Γ₈⊗(e + t₂) Jahn–Teller model: third level of a sector

An electronic quartet is coupled to five degenerate vibrations aᵢ through Hermitian 4×4 matrices with ΓᵢΓₖ + ΓₖΓᵢ = 2δᵢₖ. Their number of quanta, N = Σaᵢ†aᵢ, has no cut-off, and in units of one quantum
H = N + 0.6ΣᵢΓᵢ(aᵢ + aᵢ†).
Enclose the third-lowest eigenvalue E among the states that H connects to a state with no quanta.

Bounds are rounded outwards (lower ones down, upper ones up). Gaps come from the printed numbers.

With A = ΣΓᵢaᵢ, anticommutation gives AA† + A†A = 2N + 5. So repeated A† generates a chain from N = 0, along which A†A takes the values 0, 5, 2, 7, 4, …. In this chain d(n) = ⟨n|H|n⟩ and β(n) = ⟨n−1|H|n⟩², counting sites from 0.
d(2j) = 2j, β(2j) = 0.36(2j).
d(2j+1) = 2j + 1, β(2j+1) = 0.36(2j+5).
Thus d = 0, 1, 2, 3, 4, 5, 6, 7, … and β = 0, 1.8, 0.72, 2.52, 1.44, 3.24, 2.16, 3.96, ….

For any weight q > 0, a link can lower the energy by at most qψ(n)² + (β/q)ψ(n−1)², by a completed square. So H ≥ diag R, with R(n) = d(n) − q(n) − β(n+1)/q(n+1) and q(0) = 0. For the tail, q(2j) = 0.4(2j) and q(2j+1) = 0.25(2j+5) give
R(2j) = 2j − 0.4(2j) − 1.44 = 1.2j − 1.44,
R(2j+1) = 2j + 1 − 0.25(2j+5) − 0.9 = 1.5j − 1.15.
Beyond site 9, R(n) ≥ R(10) = 4.56 ≥ x = 1.839, so there the pivots of H − x, eliminated inwards by p(n) = d(n) − x − β(n+1)/p(n+1), are at least q(n). From q(10) = 4, rounding down:
p(9): 7.161 − 3.6/4 → 6.261
p(8): 6.161 − 4.68/6.261 → 5.413
p(7): 5.161 − 2.88/5.413 → 4.628
p(6): 4.161 − 3.96/4.628 → 3.305
p(5): 3.161 − 2.16/3.305 → 2.507
p(4): 2.161 − 3.24/2.507 → 0.868
p(3): 1.161 − 1.44/0.868 → −0.498
p(2): 0.161 + 2.52/0.498 → 5.221
p(1): −0.839 − 0.72/5.221 → −0.977
p(0): −1.839 + 1.8/0.977 → 0.003
With two negative pivots, Sylvester's law of inertia allows at most two levels below x, so E ≥ 1.839.

Cutting the chain after site 9 can only raise each level (Ritz). At x = 1.841, rounding up:
p(9): 7.159 → 7.159
p(8): 6.159 − 4.68/7.159 → 5.506
p(7): 5.159 − 2.88/5.506 → 4.636
p(6): 4.159 − 3.96/4.636 → 3.305
p(5): 3.159 − 2.16/3.305 → 2.506
p(4): 2.159 − 3.24/2.506 → 0.867
p(3): 1.159 − 1.44/0.867 → −0.501
p(2): 0.159 + 2.52/0.501 → 5.189
p(1): −0.841 − 0.72/5.189 → −0.979
p(0): −1.841 + 1.8/0.979 → −0.002
Three are negative, so E < 1.841.

Likewise, with more digits and enough sites to converge, for levels 1 to 4:
level | uncoupled | lower | upper
1 | 0 | −1.0385 | −1.0384
2 | 1 | 0.5198 | 0.5199
3 | 2 | 1.8399 | 1.8400
4 | 3 | 2.4517 | 2.4518
Levels 3 and 4 stay at least 0.611 apart.

Levels 2 to 4 have the mean spacing D ≈ 0.966. Each row is a separate certificate, whose pivots keep more digits than the worked ones.
last site kept | lower (pivots) | upper (chain cut there) | gap/D | time
2 | 0.35 (tail) | 2.70 | 2.4 | 3 ms
3 | 0.96 (tail) | 2.11 | 1.2 | 4 ms
5 | 1.810 | 1.888 | 0.081 | 5 ms
7 | 1.8383 | 1.8416 | 0.0034 | 4 ms
10 | 1.8398994 | 1.8399030 | 3.7e-6 | 3 ms
12 | 1.839901640 | 1.839901652 | 1.2e-8 | 3 ms
(tail): set by the least R further out.

The uncertified eigenvector's largest weights are 37% on site 1, 20% on site 0 and 19% on site 4, with ⟨N⟩ ≈ 2.11.